Bounds on the pair-binding energy of an 11-site piece of the triangular lattice in the attractive Hubbard model

The sites, with one orbital each, lie on a triangular grid:

   1
 2   3   4   5
           6   7
 8   9  10  11

The 15 nearest-neighbour bonds are 1–2–…–7, 8–9–10–11, 1–3, 4–6, 5–7, 6–10, 6–11 and 7–11. The Hamiltonian is H = −t Σ hᵢⱼ + U Σ nᵢ↑nᵢ↓, where hᵢⱼ = Σσ (c†ᵢσ cⱼσ + h.c.) hops along a bond. Here t = −1 and U = −3, so energies are in units of |t|.

E(N) is the lowest energy of this finite lattice model with N electrons and any spin. We bound Δ = E(10) + E(8) − 2E(9).

Bounds are rounded outwards (lower ones down, upper ones up). Differences and percentages come from the printed numbers.

The one-electron levels are −2.0768, −1.6464, −1.5462, −1 (twice), −0.5803, 0.1604, 0.7883, 1.4555, 2.1496 and 3.2958, so nine free electrons leave an open shell, with three in the two orbitals at −1.

energy | N = 8 | N = 9 | N = 10 | second difference
free electrons | −12.5388 | −13.5388 | −14.5388 | 0.0000
least interaction energy | −12 | −12 | −15 | −3
best determinant found (upper bounds) | −18.340 | −19.902 | −22.340 | −0.876
Lanczos vector (upper bounds) | −19.385 | −20.963 | −23.545 | −1.004

The Lanczos vectors have spins 0, 1/2 and 0. To prove Δ < 0, a lower bound on E(9) must exceed the mean of its neighbours' upper bounds, −21.465. For each N we minimize ⟨H⟩ over moments for which ⟨A†B⟩ is a positive semidefinite matrix and ⟨A†(Σnᵢ − N)⟩ = 0, averaging over the symmetry (1↔2), and verify the dual solution in interval arithmetic. For N = 9 every multiplet has a member with total Sᶻ = ½, so that is fixed too. Rung 0 draws A and B from 1, cᵢσ, nᵢ, nᵢ↑nᵢ↓, cᵢ↑cᵢ↓ and the spins Sᵢ, and each later rung adds a family, all together with adjoints, spin-rotated images and i ↔ j.

rung | added | most moments | seconds | E(8) ≥ | E(9) ≥ | E(10) ≥ | Δ ≥ | Δ ≤
0 | – | 625 | 0.3 | −24.539 | −25.539 | −29.539 | −12.152 | 8.148
1 | nᵢ↓cᵢ↑ on the 11 sites | 899 | 0.5 | −20.308 | −22.101 | −24.536 | −2.918 | 1.272
2 | c†ⱼ↓cᵢ↑cᵢ↓ on the 15 bonds | 2348 | 6.1 | −20.126 | −21.876 | −24.303 | −2.503 | 0.822
3 | c†ᵢσ cⱼσ′ and cᵢσ cⱼσ′ on the 15 bonds | 4347 | 32 | −19.763 | −21.470 | −23.957 | −1.794 | 0.010

No rung decides the sign of Δ, which the trial states put at −1.004. The last brackets on the three energies are 0.378, 0.507 and 0.412 wide, which makes that on Δ 1.804 wide, or 180% of the trial states' |Δ|.

Rung 2 gives these bounds when it is told less about the sector. With only the mean number fixed, it admits an equal mixture of 8 and 10 electrons, so no list of operators could prove Δ < 0.

rung 2 with | E(8) ≥ | E(9) ≥ | E(10) ≥ | Δ ≥ | Δ ≤
no condition on Sᶻ | −20.126 | −22.257 | −24.303 | −2.503 | 1.584
only ⟨Σnᵢ⟩ = N | −20.126 | −22.257 | −24.303 | −2.503 | 1.584

These are some of the last rung's uncertified moments, with the symmetry-averaged trial states' in brackets.

moment | N = 8 | N = 9 | N = 10
⟨n₁⟩ | 0.461 (0.407) | 0.860 (1.057) | 1.081 (1.188)
⟨n₃⟩ | 0.931 (0.992) | 0.929 (0.929) | 1.050 (1.169)
⟨n₄⟩ | 0.731 (0.669) | 0.745 (0.709) | 0.724 (0.605)
⟨n₅⟩ | 0.829 (0.830) | 0.866 (0.817) | 0.931 (0.813)
⟨n₆⟩ | 1.316 (1.389) | 1.296 (1.357) | 1.360 (1.442)
⟨n₇⟩ | 0.773 (0.806) | 0.764 (0.696) | 0.863 (0.940)
⟨n₈⟩ | 0.205 (0.204) | 0.284 (0.168) | 0.340 (0.270)
Σ⟨nᵢ↑nᵢ↓⟩ | 2.866 (2.785) | 3.122 (2.929) | 3.689 (3.562)

Around other electron numbers, rung 2 gives:

N | E(N) ≥ | E(N) ≤ | Δ ≥ | trial Δ | Δ ≤
5 | −12.909 | −12.182 | – | – | –
6 | −15.660 | −15.092 | −0.280 | 1.248 | 2.384
7 | −17.555 | −16.754 | −2.278 | −0.969 | 0.633
8 | −20.126 | −19.385 | −0.661 | 1.053 | 2.535
9 | −21.876 | −20.963 | −2.503 | −1.004 | 0.822
10 | −24.303 | −23.545 | −0.544 | 1.116 | 2.632
11 | −25.758 | −25.011 | −2.267 | −0.911 | 0.583
12 | −27.986 | −27.388 | 0.006 | 1.364 | 2.560
13 | −29.012 | −28.401 | – | – | –